Free energy of a three-state model with exclusions on the square lattice

Each site of the infinite square lattice is in one of the states a, b, c. Nearest neighbours may not form the pairs bb or cc, in either order. The states have activities (1, 1, 3). Bound κ = lim Z^(1/N), where Z sums these weights on a rectangle of N sites with free boundaries. The free energy per site is −kT ln κ.

Bounds are rounded outwards (lower ones down, upper ones up), and the gaps between them come from the printed numbers.

Let λₙ and μₙ be the growth factors of Z per row on an open strip and on a cylinder, with rows of n sites. Building Z column by column instead uses a matrix S that is symmetric, because the weights are mirror symmetric. Rayleigh's principle for S, with half of a strip as trial vector, gives κ^(n−m) ≥ λₙ/λₘ for odd m < n, and tr Sⁿ gives κⁿ ≤ μₙ for even n (Calkin–Wilf).

Each growth factor is the top eigenvalue of a transfer matrix T. Rows equivalent under spatial symmetry form one class. Entry (i, j) sums the weights of all rows of class j that can follow one of class i. Rows that are forbidden, or that nothing can follow, are left out.

Strip of 1, on a, b, c: T = [1 1 3; 1 0 3; 1 1 0] has the characteristic factor x³ − x² − 7x − 3, so λ₁ ≈ 3.3539.
Strip of 2, on aa, ab, ac, bc: T = [1 2 6 6; 1 1 6 3; 1 2 3 3; 1 1 3 3] has the characteristic factor x⁴ − 8x³ − 16x² + 6x + 9, so λ₂ ≈ 9.5926. Closing it changes nothing, so μ₂ = λ₂.
Strip of 3, on aaa, aab, aac, aba, abc, aca, acb, bab, bac, bcb, cac, cbc: T = [1 2 6 1 6 3 6 1 6 3 9 9; 1 1 6 1 6 3 3 0 3 0 9 9; 1 2 3 1 3 3 6 1 3 3 0 0; 1 2 6 0 0 3 6 1 6 3 9 0; 1 2 3 0 0 3 6 1 3 3 0 0; 1 2 6 1 6 0 0 1 6 0 9 9; 1 1 6 1 6 0 0 0 3 0 9 9; 1 0 6 1 6 3 0 0 0 0 9 9; 1 1 3 1 3 3 3 0 3 0 0 0; 1 0 6 1 6 0 0 0 0 0 9 9; 1 2 0 1 0 3 6 1 0 3 0 0; 1 2 0 0 0 3 6 1 0 3 0 0] maps (28, 22, 16, 21, 14, 20, 18, 18, 11, 16, 12, 11) to (780, 605, 450, 576, 387, 564, 491, 496, 308, 436, 327, 306), so 436/16 ≤ λ₃ ≤ 564/20. Numerically, λ₃ ≈ 27.668.
Cylinder of 3, on aaa, aab, aac, abc: T = [1 3 9 18; 1 2 9 12; 1 3 6 12; 1 2 6 9] has the characteristic factor x³ − 19x² − 33x + 9, so μ₃ ≈ 20.582.
Cylinder of 4, on aaaa, aaab, aaac, aabc, abab, abac, abcb, acac, acbc, bcbc: T = [1 4 12 24 2 12 12 18 36 18; 1 3 12 18 1 9 6 18 27 9; 1 4 9 18 2 9 9 9 18 9; 1 3 9 15 1 6 6 9 18 9; 1 2 12 12 1 6 6 18 18 9; 1 3 9 12 1 9 3 9 9 0; 1 2 9 12 1 3 6 9 18 9; 1 4 6 12 2 6 6 9 18 9; 1 3 6 12 1 3 6 9 18 9; 1 2 6 12 1 0 6 9 18 9] maps (54, 41, 35, 31, 34, 23, 28, 29, 27, 26) to (4024, 3049, 2599, 2278, 2510, 1693, 2075, 2155, 2011, 1901), so 1901/26 ≤ μ₄ ≤ 4024/54. Numerically, μ₄ ≈ 74.008.

Each eigenvalue lies between a Rayleigh quotient and the largest ratio (Tv)ᵢ/vᵢ of a positive vector (Collatz–Wielandt), and what follows uses those enclosures unrounded, or the exact values. The table takes the best m, and gives the least gap so far in ln κ over the estimated entropy, Δ ≈ 0.70 per site.
n | m | κ ≥ | κ ≤ | gap/Δ | time
2 | 1 | 2.8601 | 3.0972 | 11% | <0.01 s
3 | 1 | 2.8721 | – | 11% | <0.01 s
4 | 3 | 2.8848 | 2.9331 | 2.4% | <0.01 s
5 | 3 | 2.8853 | – | 2.3% | <0.01 s
6 | 5 | 2.8863 | 2.9071 | 1.0% | <0.01 s
7 | 5 | 2.8865 | – | 1.0% | <0.01 s
8 | 7 | 2.8869 | 2.8982 | 0.56% | 0.06 s
9 | 7 | 2.8870 | – | 0.55% | 0.05 s
10 | 9 | 2.8872 | 2.8941 | 0.34% | 0.8 s
11 | 9 | 2.8872 | – | 0.34% | 1 s
12 | 11 | 2.8873 | 2.8919 | 0.23% | 13 s

Parity matters here: μ₃^(1/3) = 2.741 is below κ.

Altogether 1.0603 ≤ ln κ ≤ 1.0620. With all weights raised to the powers 1 ∓ 0.1, μ₁₂ gives κ ≤ 2.7902 and κ ≤ 3.0026. As ln κ is convex in that power, chords to κ ≥ 2.8873 bound its slope, the mean log weight per site: 0.342 ≤ ⟨ln w⟩ ≤ 0.392. So the entropy has 0.668 ≤ ln κ − ⟨ln w⟩ ≤ 0.720.